Density-matrix bounds for s-tetrazine (C₂H₂N₄) as the C1–H1 bond stretches, (8e, 8o)

The model geometry is planar D2h, with these bond lengths in Å: C1–N1, C1–N4, C2–N2, C2–N3 1.33; N1–N2, N3–N4 1.31; C1–H1, C2–H2 1.09. Angle: N2–N1–C1 117°. From there C1–H1 is set to r = 0.9, 1.09, 1.3, 1.6, 1.9, 2.2 and 2.7 Å, the pieces moving rigidly. At each point H is the Coulomb Hamiltonian of 8 electrons in the 8 natural orbitals of a ¹A₁ CASSCF/6-31G solution, with 17 inner orbitals (10 a₁, 7 b₂) kept full. This finite model is defined by its integrals in double precision, and its lower bounds say nothing about the continuum.

Orbitals at 1.09 Å (C2v labels; main atomic weights):
1 (a₁): σ(C1–H1); H1 1s 41%, C1 2p 39%
2 (b₁): π(C–N, N–N); N2/N3 2p 34%, N1/N4 2p 34%, C2 2p 16%
3 (b₁): π(C–N); C1 2p 32%, C2 2p 31%, N1/N4 2p 19%
4 (a₂): π(N–N); N 2p 100%
5 (a₂): π*(N–N); N 2p 100%
6 (b₁): π*(C–N); C1 2p 35%, C2 2p 34%, N1/N4 2p 16%
7 (b₁): π*(C–N, N–N); N2/N3 2p 32%, N1/N4 2p 31%, C2 2p 19%
8 (a₁): σ*(C1–H1); H1 1s 56%, C1 2p 22%

E(r) is H's lowest singlet eigenvalue, in millihartree (mEh) from −294.407 hartree. The correlation energy will mean its depth below the restricted Hartree–Fock solution of H that is reached from Φ, the closed-shell determinant of these orbitals with most weight in that state. How do the lower bounds hold up along this path, and do MP2 or coupled cluster fall below them?

Energy bounds are rounded outwards (lower ones down, upper ones up), and MP2, CCSD and CCSD(T) energies towards E. The bounds' gaps, and the percentages that follow, come from the printed numbers.

⟨H⟩ is linear in the one- and two-electron density matrices (the moments), so its minimum under conditions that every state obeys is a lower bound, here certified in interval arithmetic. The minimizing moments are called the optimum. With annihilators a, occupations n = a†a and their total N, ⟨B†B⟩ ≥ 0 for any linear combination B of monomials aa (D), a†a† (Q) or a†a (G). For aaa (T1) or a†aa (T2), the three-electron terms cancel in ⟨B†B + BB†⟩ ≥ 0. The moments are spin-invariant, and obey the sum rules ⟨X(N − 8)⟩ = ⟨XS_z⟩ = 0 for X = 1 or a†a.

Full CI gives the trial state Ψ (¹A₁), which is numerically exact, so the gaps below are the lower bounds' own slack.
r | natural occupations | weight of Φ | correlation energy | E ≤
0.9 Å | 1.99 1.95 1.88 1.86 0.14 0.12 0.05 0.01 | 0.85 | 118 | −89.397
1.09 Å | 1.98 1.95 1.88 1.86 0.14 0.11 0.05 0.02 | 0.84 | 123 | −122.943
1.3 Å | 1.96 1.95 1.88 1.86 0.14 0.12 0.05 0.04 | 0.83 | 131 | −102.845
1.6 Å | 1.94 1.91 1.88 1.86 0.14 0.12 0.09 0.05 | 0.81 | 145 | −51.521
1.9 Å | 1.94 1.88 1.86 1.82 0.18 0.14 0.12 0.05 | 0.77 | 165 | −6.441
2.2 Å | 1.94 1.87 1.86 1.67 0.33 0.15 0.12 0.05 | 0.71 | 191 | 23.979
2.7 Å | 1.94 1.87 1.86 1.38 0.62 0.15 0.13 0.06 | 0.58 | 244 | 47.065

Lower bounds, with each gap as a share of the correlation energy:
r | DQ | DQG | DQG+T1 | DQG+T1+T2
0.9 Å | −641 (467%) | −108.99 (17%) | −94.38 (4.2%) | −90.202 (0.68%)
1.09 Å | −911 (641%) | −143.3 (17%) | −128.26 (4.3%) | −123.808 (0.70%)
1.3 Å | −1031 (709%) | −124.1 (16%) | −108.67 (4.4%) | −103.800 (0.73%)
1.6 Å | −1063 (698%) | −73.9 (15%) | −58.40 (4.7%) | −52.640 (0.77%)
1.9 Å | −1029 (620%) | −29.8 (14%) | −14.57 (4.9%) | −7.704 (0.77%)
2.2 Å | −977 (524%) | −0.1 (13%) | 15.07 (4.7%) | 22.641 (0.70%)
2.7 Å | −898 (387%) | 23.0 (9.9%) | 38.17 (3.6%) | 45.705 (0.56%)
mean seconds | 0.08 | 0.1 | 0.3 | 1.7

Next is the DQG optimum, uncertified. An eigenvalue is the least value of a condition's mean square over B with coefficients of norm 1 (– if above −10⁻⁵).
r | DQG gap | largest difference from Ψ's occupations | T1 eigenvalue | T2 eigenvalue | gap closed by T1
0.9 Å | 19.593 | 0.013 | −0.018 | −0.026 | 75%
1.09 Å | 20.357 | 0.013 | −0.018 | −0.027 | 74%
1.3 Å | 21.255 | 0.013 | −0.019 | −0.028 | 73%
1.6 Å | 22.379 | 0.014 | −0.020 | −0.029 | 69%
1.9 Å | 23.359 | 0.016 | −0.022 | −0.030 | 65%
2.2 Å | 24.079 | 0.019 | −0.023 | −0.033 | 63%
2.7 Å | 24.065 | 0.023 | −0.022 | −0.040 | 63%

At 1.09 Å, Ψ has the leading weights |22220000⟩ 0.843, |22111100⟩ 0.042, |22202000⟩ 0.031 (digits are occupations of that point's natural orbitals, in order). The DQG optimum violates T1, for example on orbitals 2 [π(C–N, N–N)], 3 [π(C–N)], 4 [π(N–N)], 5 [π*(N–N)] and 6 [π*(C–N)]. Take B₁ = a₄↑a₃↑a₂↑ and B₂ = a₆↑a₅↑a₂↑ (braces are anticommutators).
rounded mean of | Ψ | DQG
{B₁†, B₁} = n₂↑n₃↑n₄↑ + (1−n₂↑)(1−n₃↑)(1−n₄↑) = 1 − n₂↑ − n₃↑ − n₄↑ + n₂↑n₃↑ + n₂↑n₄↑ + n₃↑n₄↑ | 0.858 | 0.876
{B₂†, B₂} = n₂↑n₅↑n₆↑ + (1−n₂↑)(1−n₅↑)(1−n₆↑) | 0.016 | 0.000
{B₁†, B₂} = [n₂↑ + (1−n₂↑)]a†₃↑a†₄↑a₆↑a₅↑ = a†₃↑a†₄↑a₆↑a₅↑ | 0.078 | 0.096
In the last column B₂ has a mean square of about zero, which by Cauchy–Schwarz leaves no room for such a cross term. For B = B₁ − 6B₂, ⟨B†B + BB†⟩ = 0.876 + 36×0.000 − 12×0.096 = −0.276, against 0.498 in Ψ. Alone, this 2×2 block gives E ≥ −142.90, closing 2.0% of the gap.

That optimum also violates T2, for example on orbitals 4 [π(N–N)], 6 [π*(C–N)] and 7 [π*(C–N, N–N)]. For B = a†₆↓a₇↑a₄↑, {B†, B} = n₄↑(1−n₆↓)n₇↑ + (1−n₄↑)n₆↓(1−n₇↑) = n₆↓ − n₄↑n₆↓ + n₄↑n₇↑ − n₆↓n₇↑ has the mean 0.012 in Ψ, but −0.010 in that optimum. Alone, this inequality gives E ≥ −143.1, closing 1.0% of the gap.

At 2.7 Å, Ψ has the leading weights |22220000⟩ 0.582, |22202000⟩ 0.254, |21120110⟩ 0.029. The DQG optimum violates T1, for example on orbitals 4 [σ(C1–H1)], 5 [σ*(C1–H1)] and 8 [π*(C–N, N–N)]. Take B₁ = a₈↑a₅↑a₄↓ and B₂ = a₈↓a₅↑a₄↑.
rounded mean of | Ψ | DQG
{B₁†, B₁} = n₄↓n₅↑n₈↑ + (1−n₄↓)(1−n₅↑)(1−n₈↑) = 1 − n₄↓ − n₅↑ − n₈↑ + n₄↓n₅↑ + n₄↓n₈↑ + n₅↑n₈↑ | 0.002 | 0.000
{B₂†, B₂} = n₄↑n₅↑n₈↓ + (1−n₄↑)(1−n₅↑)(1−n₈↓) | 0.005 | −0.002
{B₁†, B₂} = [n₅↑ + (1−n₅↑)]a†₄↓a†₈↑a₈↓a₄↑ = a†₄↓a†₈↑a₈↓a₄↑ | 0.000 | 0.006
The last column's −0.002 for B₂ is already impossible, and the cross term makes it worse. For B = B₁ − B₂, ⟨B†B + BB†⟩ = 0.000 − 0.002 − 2×0.006 = −0.014, against 0.007 in Ψ. Alone, this 2×2 block gains next to nothing.

MP2, CCSD (iterated from the CISD amplitudes) and CCSD(T) are floating-point values for the same H, on the restricted Hartree–Fock solution that Φ relaxes to. A value below a lower bound is marked with the first rung that shows it. A ? means that the printed bounds do not decide. Unmarked values lie above E.
r | HOMO–LUMO gap (hartree) | MP2 | CCSD | CCSD(T)
0.9 Å | 0.52 | −39.5 | −88.74 | −89.91 ?
1.09 Å | 0.51 | −71.0 | −122.21 | −123.43 ?
1.3 Å | 0.51 | −47.7 | −102.02 | −103.30 ?
1.6 Å | 0.51 | 10.5 | −50.58 | −51.96 ?
1.9 Å | 0.51 | 66.1 | −5.48 | −6.93 ?
2.2 Å | 0.44 | 110.6 | 24.76 | 23.24 ?
2.7 Å | 0.30 | 156.2 | 47.116 | 45.45 < DQG+T1+T2
CCSD(T) is below this H's exact energy at 2.7 Å, by at least 45.705 − 45.45 = 0.255 mEh (0.10% of the correlation energy).

One point's lower bound and another's upper bound enclose E(2.7 Å) − E(1.09 Å), which the trial energies put at 170.008.
conditions | at least | at most | width over that
DQG | 23.0 − (−122.943) = 145.943 | 47.065 − (−143.3) = 190.365 | 26%
DQG+T1 | 38.17 − (−122.943) = 161.113 | 47.065 − (−128.26) = 175.325 | 8.4%
DQG+T1+T2 | 45.705 − (−122.943) = 168.648 | 47.065 − (−123.808) = 170.873 | 1.3%
DQG+T1 proves that 1.09 Å is the lowest of these points in this orbital space, whereas DQG cannot rule out 1.3 Å.